The one-dimensional soft-Coulomb model of Li–H

Four electrons on a continuous line repel by w(r) = 1/√(r² + 1), in atomic units. Fixed nuclei of charges 3 and 1 at x = −0.75 and 0.75 attract each with v(x) = −3/√((x + 0.75)² + 1) − 1/√((x − 0.75)² + 1). E is the lowest singlet. Nuclear repulsion is not included.

Bounds, including those on v, orbital energies and Onsager's cost, are rounded outwards (lower ones down, upper ones up). Gaps and the percentage recovered come from the printed numbers.

Cutting the line at ±14 with Neumann conditions can only lower E, and v ≥ −0.294 outside. With one, two, three or four electrons out there, their repulsion dropped and the rest bounded as below, the energy is at least −6.035 − 0.294 = −6.329, −5.131 − 2 × 0.294 = −5.719, −2.950 − 3 × 0.294 = −3.832 or −4 × 0.294 = −1.176. So a lower bound for |x| < 14 holds on the whole line, up to −6.329.

At the nuclei, v(−0.75) = −3 − 1/√3.25 = −3.555 and v(0.75) = −3/√3.25 − 1 = −2.664. Inside the cuts, orbitals 1 to 4 have energies of at least −2.950, −2.005, −1.367, −0.961. Dropping w gives E ≥ −2 × 2.950 − 2 × 2.005 = −9.910.

Onsager: w is positive definite, so the four electrons with countercharges 1.9 and 1.1 at −0.75 and 0.75 have energy ≥ 0, self-terms included. In place of their repulsion, v becomes −1.1/√((x + 0.75)² + 1) + 0.1/√((x − 0.75)² + 1), at a cost of ½(4 + 1.9² + 1.1²)w(0) + 2.09w(1.5) ≤ 5.570. The new levels inside the cuts give E ≥ −2 × 0.691 − 2 × 0.271 − 5.570 = −7.494, recovering 69% of w's effect (about 3.50).

A preliminary trial state gives E ≤ −6.41. Bazley's inequality w ≥ P[P(w + c)⁻¹P]⁻¹P − c holds for any projection P and shift c > 0. If P keeps the orbital products with energy under the cutoff −6.41 + 6c, all others stay at or above −6.41, and a finite matrix gives the bound. Projected singly, the pairs in the orbitals (1,1,2,2), even or odd under exchange, would trade means for harmonic means:
pair | number | ⟨w⟩ | 1/⟨1/(w + 0.1)⟩ − 0.1
(1,1) even | 1 | 0.788 | 0.742
(1,2) odd | 3 | 0.636 − 0.100 ≈ 0.536 | 0.496
(1,2) even | 1 | 0.636 + 0.100 ≈ 0.736 | 0.674
(2,2) even | 1 | 0.611 | 0.513
First order is about −9.910 + 0.788 + 3 × 0.536 + 0.736 + 0.611 ≈ −6.167. The cutoff −5.81 keeps 209 singlets and gives −6.428. The best trial state's main configurations in the first eight orbitals have these uncertified weights.
orbitals | energy | in that matrix's lowest state | in the best trial state
(1,1,2,2) | −2 × 2.950 − 2 × 2.005 = −9.910 | 0.7120 | 0.7060
(1,1,2,4) | −2 × 2.950 − 2.005 − 0.961 = −8.866 | 0.2204 | 0.2238
(1,2,2,3) | −2.950 − 2 × 2.005 − 1.367 = −8.327 | 0.0279 | 0.0291
(1,1,3,3) | −2 × 2.950 − 2 × 1.367 = −8.634 | 0.0251 | 0.0254
(1,1,4,4) | −2 × 2.950 − 2 × 0.961 = −7.822 | 0.0057 | 0.0060
(1,1,2,3) | −2 × 2.950 − 2.005 − 1.367 = −9.272 | 0.0024 | 0.0024
(1,2,3,4) | −2.950 − 2.005 − 1.367 − 0.961 = −7.283 | 0.0016 | 0.0019
all others | – | 0.0049 | 0.0054

Rayleigh–Ritz with walls at ±14 gives upper bounds, and gaps are relative to w's effect, 3.50.
c | cutoff | Neumann states | lower | upper | gap | time
0.1 | −5.81 | 209 | −6.428 | −6.412 | 0.46% | 0.19 s
0.3 | −4.61 | 641 | −6.4190 | −6.4135 | 0.16% | 0.56 s
With fewer states, Neumann cuts at ±3 give −6.566 inside but only −8.099 outside, and walls there give −6.107. Neumann cuts at ±7 give −6.421 inside but only −6.636 outside, and walls there give −6.412. Altogether −6.4190 ≤ E ≤ −6.4135.

Moving the two nuclei gives:
distance | nuclear repulsion | that plus E
0.5 | 3w(0.5) = 2.6833 | [−4.0547, −4.0485]
1 | 3w(1) = 2.1213 | [−4.4790, −4.4731]
1.5 | 3w(1.5) = 1.664101 | [−4.7549, −4.7493]
2 | 3w(2) = 1.3416 | [−4.8905, −4.8826]
3 | 3w(3) = 0.9487 | [−4.9522, −4.9449]
The total falls at each step outwards.